A Landau-level droplet of ten spin-polarized fermions at L = 52 with inverse-square repulsion: bounds from smaller clusters

Ten spin-polarized fermions in the plane are restricted to one Landau level, with orbitals of angular momentum 0, 1, 2, … and total angular momentum L = 52, which leaves 15 states. A pair of relative angular momentum m (odd) has the energy V_m = 1/m, which is 1/r² in the lowest level, scaled. Bound the least interaction energy E.

Bounds are rounded outwards (lower ones down, upper ones up), the certificate's constant down, and the first term of each S(x) up. Gaps come from the printed numbers.

The energy is Σ V_m n_m, where n_m ≥ 0 is the mean number of pairs with that m, so conditions on the n_m bound it from below. The m of the 45 pairs sum to 10/2 times the part of L that isn't in the centre of mass, so Σ m n_m ≤ 10·52/2 = 260, a mean m ≤ 52/9. The optimum, on the convex hull of V_m, is n₅ = 27.5 and n₇ = 17.5, with V₅ = 0.2 and V₇ = 1/7, so E ≥ 27.5·0.2 + 17.5·(1/7) → 8.00.

The guiding-centre structure factor at wave number √x is a mean square. Averaged over directions, that says S(x) = 5 exp(x/2) + Σ n_m L_m(x) ≥ 0, with Laguerre's L_m. With the first term rounded up, that optimum has S(0.6) ≈ 6.75 + 27.5·(−0.5336) + 17.5·(−0.5042) ≈ −16.7. Imposing it at 19 points up to x = 5 gives 15.38, at n₁ ≈ 7.19, n₃ ≈ 18.52, n₇ ≈ 3.68, n₉ ≈ 9.98, n₁₃ ≈ 1.38 and n₁₅ ≈ 4.24 (rounded afterwards). The rounded certificate is V_m ≥ 0.882 − 0.0642 m + 0.616 L_m(0.6) + 0.2 L_m(0.7) + 0.0925 L_m(1.5) + 0.0783 L_m(2) for m = 1, 3, …, 51, so E ≥ 45·0.882 − 0.0642·260 − 0.616·6.75 − 0.2·7.1 − 0.0925·10.59 − 0.0783·13.6 ≥ 15.37. The unrounded certificate, which isn't printed, proves the stronger 15.38.

Clusters give another bound. Let e_k(M) be the least energy of k particles with angular momentum M. Any k of the ten have the same energy per pair as the whole, and a mean internal M ≤ 52(k − 1)/9, so the lower convex hull of e_k over all M ≤ 52 bounds that energy. Only M near the mean are listed, but the hull also takes in the others, bounded by diagonalization or by the hull for k − 1.
k = 3, mean M ≤ 104/9: for M = 7 to 16, e₃ ≥ 1.3, 1.3, 0.7543, 0.7543, 0.7236, 0.55, 0.55, 0.5452, 0.4305, 0.4305. The hull rests on M = 9 and 12, so E ≥ (45/3)·[(4/27)·0.7543 + (23/27)·0.55] ≥ 8.70.
k = 4, mean M ≤ 52/3: for M = 13 to 22, e₄ ≥ 2.4107, 1.817, 1.817, 1.7725, 1.7541, 1.2795, 1.2795, 1.2419, 1.1829, 1.026. The hull rests on M = 14 and 18, so E ≥ (45/6)·[(1/6)·1.817 + (5/6)·1.2795] ≥ 10.26.
k = 5, mean M ≤ 208/9: for M = 19 to 28, e₅ ≥ 3.7861, 3.3085, 3.3085, 2.9873, 2.9873, 2.9278, 2.4497, 2.4497, 2.3918, 2.3442. The hull rests on M = 20 and 25, so E ≥ (45/10)·[(17/45)·3.3085 + (28/45)·2.4497] ≥ 12.48.
k = 6, mean M ≤ 260/9: for M = 24 to 33, e₆ ≥ 5.9419, 5.4401, 5.4401, 5.1243, 5.1243, 4.8282, 4.3643, 4.3643, 4.3616, 4.002. The hull rests on M = 25 and 30, so E ≥ (45/15)·[(2/9)·5.4401 + (7/9)·4.3643] ≥ 13.81.

From above, the best single configuration, in the orbitals 0, 1, 2, 4, 5, 6, 7, 8, 9, 10, has n₁, n₃, …, n₁₅ ≈ 11.27, 9.20, 6.88, 5.25, 4.09, 2.90, 2.49, 1.65 and, from all its unrounded n_m, E ≤ 17.56. Diagonalization gives 10.85, 9.67, 6.88, 5.06, 4.18, 3.03, 2.34, 1.54 and E ≤ 17.28.
bound | largest matrix | E ≥ | gap/17.28 | time
pairs | 1 | 8.00 | 54% | –
pairs and S(x) | 1 | 15.38 | 11% | 30 ms
k = 3 | 21 | 8.70 | 50% | 10 ms
k = 4 | 94 | 10.26 | 41% | 30 ms
k = 5 | 333 | 12.48 | 28% | 90 ms
k = 6 | 454 | 13.81 | 20% | 0.1 s

For L = 49 to 54, the best of these methods, rerun at each L (reaching k = 8, 8, 6, 6, 6 and 6, with clusters capped at 1,600 states), put E in [17.12, 18.40], [16.76, 17.99], [15.70, 17.61], [15.38, 17.28], [15.08, 17.01], [14.78, 16.78].